Density-matrix bounds for the nitrosomethyl radical (H₂CNO) as the C–N bond stretches, (5e, 5o)

The model geometry is planar Cs, with these bond lengths in Å: C–N 1.28; N–O 1.20; C–H1 1.09; C–H2 1.08. Angles: O–N–C 137°, H1–C–N 121°, H2–C–N 118°. Dihedral: H1–C–N–O 0°. From there C–N is set to r = 1.1, 1.28, 1.5, 1.9, 2.2, 2.6 and 3.2 Å, the pieces moving rigidly. At each point H is the Coulomb Hamiltonian of 5 electrons in the 5 natural orbitals of a ²A′ CASSCF/cc-pVDZ solution, with 9 inner orbitals (8 a′, 1 a″) kept full. This finite model is defined by its integrals in double precision, and its lower bounds say nothing about the continuum.

Orbitals at 1.28 Å (Cs labels; main atomic weights):
1 (a′): σ(C–N); N 2p 37%, C 2p 32%
2 (a″): π(C–N); C 2p 52%, N 2p 44%
3 (a′): in-plane π*(N–O); O 2p 66%, N 2p 24%
4 (a″): π*(C–N); C 2p 47%, N 2p 44%
5 (a′): σ*(C–N); C 2p 33%, C 2s 22%, N 2s 21%

E(r) is H's lowest doublet eigenvalue, in millihartree (mEh) from −168.238 hartree. The correlation energy will mean its depth below Φ, the high-spin determinant of these orbitals with most weight in that state. How do the lower bounds hold up along this path, and what do they prove about its shape?

Energy bounds are rounded outwards (lower ones down, upper ones up). The gaps and percentages that follow come from the printed numbers, and are rounded up where marked ≤.

⟨H⟩ is linear in the one- and two-electron density matrices (the moments), so its minimum under conditions that every state obeys is a lower bound, here certified in interval arithmetic. The minimizing moments are called the optimum. With annihilators a, occupations n = a†a and their total N, ⟨B†B⟩ ≥ 0 for any linear combination B of monomials aa (D), a†a† (Q) or a†a (G). For aaa (T1) or a†aa (T2), the three-electron terms cancel in ⟨B†B + BB†⟩ ≥ 0. With S_z = S = 1/2, the sum rules are ⟨X(N↑ − 3)⟩ = ⟨X(N↓ − 2)⟩ = ⟨XS₊⟩ = 0 for X = 1 or a†a.

Full CI gives the trial state Ψ (²A′), which is numerically exact, so the gaps below are the lower bounds' own slack.
r | natural occupations | weight of Φ | correlation energy | E ≤
1.1 Å | 1.99 1.96 1.00 0.04 0.01 | 0.97 | 48.1 | −1.041
1.28 Å | 1.98 1.92 1.00 0.08 0.02 | 0.95 | 64.5 | −64.806
1.5 Å | 1.97 1.86 1.00 0.14 0.03 | 0.91 | 88.6 | −30.514
1.9 Å | 1.90 1.58 0.99 0.42 0.11 | 0.71 | 164 | 58.485
2.2 Å | 1.89 1.26 1.00 0.74 0.11 | 0.50 | 202 | 51.845
2.6 Å | 1.89 1.11 1.00 0.89 0.11 | 0.41 | 242 | 37.403
3.2 Å | 1.89 1.04 1.00 0.96 0.11 | 0.37 | 277 | 31.288
At 2.2 Å, 2.6 Å and 3.2 Å, Φ is a poor reference. It may lie well above the Hartree–Fock determinant, which would make the relative gaps there look smaller.

Lower bounds, with each gap as a share of the correlation energy:
r | DQ | DQG | DQG+T1 | DQG+T1+T2
1.1 Å | −82.5 (169%) | −2.079 (2.2%) | −1.269 (0.47%) | −1.044 (0.0062%)
1.28 Å | −185.5 (187%) | −66.83 (3.1%) | −65.312 (0.78%) | −64.824 (0.028%)
1.5 Å | −218.8 (213%) | −34.89 (4.9%) | −31.717 (1.4%) | −30.681 (0.19%)
1.9 Å | −288 (211%) | 48.55 (6.1%) | 55.53 (1.8%) | 57.836 (0.40%)
2.2 Å | −364 (206%) | 47.41 (2.2%) | 51.202 (0.32%) | 51.757 (0.044%)
2.6 Å | −444 (199%) | 35.00 (0.99%) | 37.250 (0.063%) | 37.395 (0.0033%)
3.2 Å | −518 (198%) | 29.397 (0.68%) | 31.268 (0.0072%) | 31.287 (≤ 0.00037%)
mean seconds | 0.03 | 0.06 | 0.1 | 0.4

Next is the DQG optimum, uncertified. An eigenvalue is the least value of a condition's mean square over B with coefficients of norm 1 (– if above −10⁻⁵).
r | DQG gap | largest difference from Ψ's occupations | T1 eigenvalue | T2 eigenvalue | gap closed by T1
1.1 Å | 1.038 | 0.0022 | −0.0012 | −0.0018 | 78%
1.28 Å | 2.024 | 0.0056 | −0.0025 | −0.0037 | 75%
1.5 Å | 4.376 | 0.012 | −0.0061 | −0.0092 | 73%
1.9 Å | 9.935 | 0.026 | −0.022 | −0.034 | 70%
2.2 Å | 4.435 | 0.026 | −0.032 | −0.041 | 86%
2.6 Å | 2.403 | 0.011 | −0.034 | −0.043 | 94%
3.2 Å | 1.891 | 0.0085 | −0.036 | −0.044 | 99%

At 1.28 Å, Ψ has the leading weights |22100⟩ 0.952, |20120⟩ 0.032, |11111⟩ 0.0093 (digits are occupations of that point's natural orbitals, in order). The DQG optimum violates T2, for example on orbitals 1 [σ(C–N)], 4 [π*(C–N)] and 5 [σ*(C–N)]. Take B₁ = a†₄↑a₄↓a₁↓ and B₂ = a†₅↑a₅↓a₁↓ (braces are anticommutators).
rounded mean of | Ψ | DQG
{B₁†, B₁} = n₁↓(1−n₄↑)n₄↓ + (1−n₁↓)n₄↑(1−n₄↓) = n₄↑ − n₁↓n₄↑ + n₁↓n₄↓ − n₄↑n₄↓ | 0.0071 | 0.0078
{B₂†, B₂} = n₁↓(1−n₅↑)n₅↓ + (1−n₁↓)n₅↑(1−n₅↓) | 0.0012 | 0.0004
{B₁†, B₂} = [n₁↓ + (1−n₁↓)]a†₄↓a†₅↑a₅↓a₄↑ = a†₄↓a†₅↑a₅↓a₄↑ | −0.0027 | −0.0032
In the last column the cross term's size exceeds the Cauchy–Schwarz limit √(0.0078×0.0004) = 0.0018. For B = B₁ + 2B₂, ⟨B†B + BB†⟩ = 0.0078 + 4×0.0004 − 4×0.0032 = −0.0034, against 0.0011 in Ψ. Alone, this 2×2 block gives E ≥ −66.771, closing 2.9% of the gap.

That optimum also violates T1, for example on orbitals 1 [σ(C–N)], 2 [π(C–N)] and 5 [σ*(C–N)]. Take B₁ = a₅↓a₂↓a₁↑ and B₂ = a₅↓a₂↑a₁↓.
rounded mean of | Ψ | DQG
{B₁†, B₁} = n₁↑n₂↓n₅↓ + (1−n₁↑)(1−n₂↓)(1−n₅↓) = 1 − n₁↑ − n₂↓ − n₅↓ + n₁↑n₂↓ + n₁↑n₅↓ + n₂↓n₅↓ | 0.0065 | 0.0065
{B₂†, B₂} = n₁↓n₂↑n₅↓ + (1−n₁↓)(1−n₂↑)(1−n₅↓) | 0.0014 | 0.0006
{B₁†, B₂} = [n₅↓ + (1−n₅↓)]a†₁↑a†₂↓a₂↑a₁↓ = a†₁↑a†₂↓a₂↑a₁↓ | −0.0027 | −0.0032
In the last column the cross term's size exceeds the Cauchy–Schwarz limit √(0.0065×0.0006) = 0.0020. For B = B₁ + 2B₂, ⟨B†B + BB†⟩ = 0.0065 + 4×0.0006 − 4×0.0032 = −0.0039, against 0.0013 in Ψ. Alone, this 2×2 block gives E ≥ −66.791, closing 1.9% of the gap.

At 1.9 Å, where the DQG gap is largest in mEh, Ψ has the leading weights |22100⟩ 0.709, |20120⟩ 0.156, |21110⟩ 0.041. The DQG optimum violates T1, for example on orbitals 2 [π(C–N)] and 4 [π*(C–N, N–O)]. For B = a₄↑a₂↓a₂↑, {B†, B} = n₂↑n₂↓n₄↑ + (1−n₂↑)(1−n₂↓)(1−n₄↑) = 1 − n₂↑ − n₂↓ − n₄↑ + n₂↑n₂↓ + n₂↑n₄↑ + n₂↓n₄↑ has the mean 0.002 in Ψ, but −0.010 in that optimum. Alone, this inequality gives E ≥ 48.73, closing 1.8% of the gap.

That optimum also violates T2, for example on orbitals 2 [π(C–N)], 3 [mixed], 4 [π*(C–N, N–O)] and 5 [σ*(C–N)]. Take B₁ = a†₃↑a₂↓a₂↑ and B₂ = a†₅↑a₄↓a₂↑.
rounded mean of | Ψ | DQG
{B₁†, B₁} = n₂↑n₂↓(1−n₃↑) + (1−n₂↑)(1−n₂↓)n₃↑ = n₃↑ + n₂↑n₂↓ − n₂↑n₃↑ − n₂↓n₃↑ | 0.188 | 0.162
{B₂†, B₂} = n₂↑n₄↓(1−n₅↑) + (1−n₂↑)(1−n₄↓)n₅↑ | 0.012 | 0.003
{B₁†, B₂} = [n₂↑ + (1−n₂↑)]a†₂↓a†₅↑a₄↓a₃↑ = a†₂↓a†₅↑a₄↓a₃↑ | 0.022 | 0.041
In the last column the cross term's size exceeds the Cauchy–Schwarz limit √(0.162×0.003) = 0.022. For B = B₁ − 3B₂, ⟨B†B + BB†⟩ = 0.162 + 9×0.003 − 6×0.041 = −0.057, against 0.164 in Ψ. Alone, this 2×2 block gives E ≥ 48.61, closing 0.6% of the gap.

At 3.2 Å, Ψ has the leading weights |22100⟩ 0.372, |20120⟩ 0.338, |21110⟩ 0.234. The DQG optimum violates T2, for example on orbitals 1 [in-plane π(N–O)], 2 [π(C–N)], 4 [π*(C–N)] and 5 [in-plane π*(N–O)]. Take B₁ = a†₄↑a₅↑a₁↑ and B₂ = a†₂↓a₅↓a₁↑.
rounded mean of | Ψ | DQG
{B₁†, B₁} = n₁↑(1−n₄↑)n₅↑ + (1−n₁↑)n₄↑(1−n₅↑) = n₄↑ − n₁↑n₄↑ + n₁↑n₅↑ − n₄↑n₅↑ | 0.002 | 0.001
{B₂†, B₂} = n₁↑(1−n₂↓)n₅↓ + (1−n₁↑)n₂↓(1−n₅↓) | 0.001 | −0.004
{B₁†, B₂} = −[n₁↑ + (1−n₁↑)]a†₂↓a†₅↑a₅↓a₄↑ = −a†₂↓a†₅↑a₅↓a₄↑ | 0.000 | −0.019
The last column's −0.004 for B₂ is already impossible, and the cross term makes it worse. For B = B₁ + B₂, ⟨B†B + BB†⟩ = 0.001 − 0.004 − 2×0.019 = −0.041, against 0.003 in Ψ. Alone, this 2×2 block, the better of two tried, gives E ≥ 29.967, closing 30% of the gap.

One point's lower bound and another's upper bound enclose E(3.2 Å) − E(1.28 Å), which the trial energies put at 96.094.
conditions | at least | at most | width over that
DQG | 29.397 − (−64.806) = 94.203 | 31.288 − (−66.83) = 98.118 | 4.1%
DQG+T1 | 31.268 − (−64.806) = 96.074 | 31.288 − (−65.312) = 96.6 | 0.55%
DQG+T1+T2 | 31.287 − (−64.806) = 96.093 | 31.288 − (−64.824) = 96.112 | 0.020%
DQG proves that 1.28 Å is the lowest of these points in this orbital space, whereas DQ cannot rule out 1.1 Å, 1.5 Å, 1.9 Å, 2.2 Å, 2.6 Å or 3.2 Å.